A decomino in the magnetic field B = 2

■ ■ · · ·
■ ■ ■ · ·
■ ■ ■ ■ ■

These unit squares have the origin at the picture's lower left corner. Bound the lowest eigenvalue λ₁ of the continuum (−i∇ − A)², with curl A = B and hard walls.

Bounds, including that on |A|, are rounded outwards (lower ones down, upper ones up). Percentages come from the printed bounds.

The flux is 2×10/2π = 3.18 quanta. Take A = B(−0.1x − 0.6y + 0.8, 0.4x + 0.1y − 0.9).

hull corner | A/B | squared
(0, 0) | (0.8, −0.9) | 1.45
(5, 0) | (0.3, 1.1) | 1.3
(5, 1) | (−0.3, 1.2) | 1.53
(2, 3) | (−1.2, 0.2) | 1.48
(0, 3) | (−1, −0.6) | 1.36

So |A| ≤ 1.24B, and by the triangle inequality no √λₙ moves faster than 1.24 per unit of B. If the bound so carried for level n exceeds Ritz value n − 1, Lehmann–Goerisch restores tight lower bounds below n. Each step thus spends at least one level. At B = 0, where Lehmann–Goerisch starts the chain from Liu's bound on a higher level, 2.7029 ≤ λ₁ ≤ 2.7032. Each row carries one bound to the next field, checks it against the Ritz value below it, and encloses λ₁ there.

at the old B | new B | carried bound | Ritz | λ₁
λ₂₇ ≥ 43.18 | 0.02 | (√43.18 − 0.0248)² ≥ 42.85 | λ₂₆ ≤ 41.70 | 2.702 to 2.704
λ₂₄ ≥ 40.39 | 0.04 | (√40.39 − 0.0248)² ≥ 40.07 | λ₂₃ ≤ 39.44 | 2.703 to 2.704
λ₂₃ ≥ 38.81 | 0.08 | (√38.81 − 0.0496)² ≥ 38.19 | λ₂₂ ≤ 37.20 | 2.703 to 2.704
λ₂₂ ≥ 36.89 | 0.12 | (√36.89 − 0.0496)² ≥ 36.28 | λ₂₁ ≤ 35.64 | 2.704 to 2.705
λ₂₀ ≥ 34.78 | 0.38 | (√34.78 − 0.3224)² ≥ 31.08 | λ₁₉ ≤ 30.68 | 2.719 to 2.720
λ₁₈ ≥ 29.95 | 0.4 | (√29.95 − 0.0248)² ≥ 29.67 | λ₁₇ ≤ 29.25 | 2.721 to 2.722
λ₁₇ ≥ 29.06 | 0.48 | (√29.06 − 0.0992)² ≥ 28.00 | λ₁₆ ≤ 27.53 | 2.729 to 2.730
λ₁₆ ≥ 27.37 | 0.52 | (√27.37 − 0.0496)² ≥ 26.85 | λ₁₅ ≤ 26.47 | 2.734 to 2.735
λ₁₅ ≥ 26.37 | 0.66 | (√26.37 − 0.1736)² ≥ 24.61 | λ₁₄ ≤ 24.29 | 2.753 to 2.754
λ₁₄ ≥ 24.16 | 0.74 | (√24.16 − 0.0992)² ≥ 23.19 | λ₁₃ ≤ 22.93 | 2.766 to 2.767
λ₁₃ ≥ 22.78 | 0.9 | (√22.78 − 0.1984)² ≥ 20.92 | λ₁₂ ≤ 20.84 | 2.796 to 2.797
λ₁₂ ≥ 20.70 | 0.96 | (√20.70 − 0.0744)² ≥ 20.02 | λ₁₁ ≤ 19.90 | 2.809 to 2.810
λ₁₁ ≥ 19.73 | 1.08 | (√19.73 − 0.1488)² ≥ 18.43 | λ₁₀ ≤ 18.20 | 2.837 to 2.838
λ₁₀ ≥ 18.17 | 1.24 | (√18.17 − 0.1984)² ≥ 16.51 | λ₉ ≤ 16.42 | 2.880 to 2.881
λ₉ ≥ 16.31 | 1.42 | (√16.31 − 0.2232)² ≥ 14.55 | λ₈ ≤ 14.32 | 2.934 to 2.935
λ₈ ≥ 14.27 | 1.46 | (√14.27 − 0.0496)² ≥ 13.89 | λ₇ ≤ 13.76 | 2.947 to 2.949
λ₇ ≥ 13.74 | 1.64 | (√13.74 − 0.2232)² ≥ 12.13 | λ₆ ≤ 11.90 | 3.010 to 3.012
λ₆ ≥ 11.88 | 1.76 | (√11.88 − 0.1488)² ≥ 10.87 | λ₅ ≤ 10.68 | 3.056 to 3.057
λ₅ ≥ 10.64 | 1.82 | (√10.64 − 0.0744)² ≥ 10.16 | λ₄ ≤ 9.924 | 3.080 to 3.081
λ₄ ≥ 9.890 | 2 | (√9.890 − 0.2232)² ≥ 8.535 | λ₃ ≤ 7.285 | 3.15701 to 3.15727

After 20 steps with 1041 quintic functions (6.9 s), 3.15701 ≤ λ₁ ≤ 3.15727, a width of 0.057% of the magnetic shift, which is about 3.15727 − 2.7029 = 0.45437. Also 5.104 ≤ λ₂ ≤ 5.105 and 7.282 ≤ λ₃ ≤ 7.285. The Landau bound λ₁ ≥ B reaches 63% of λ₁, and the diamagnetic bound, which is the field-free 2.7029, reaches 86%. Uncertified, the field-free state has the position covariance C ≈ [0.283, −0.067; −0.067, 0.265], so its shift B² det C/tr C ≈ 0.515 in the best linear gauge is 1.13 times the true one.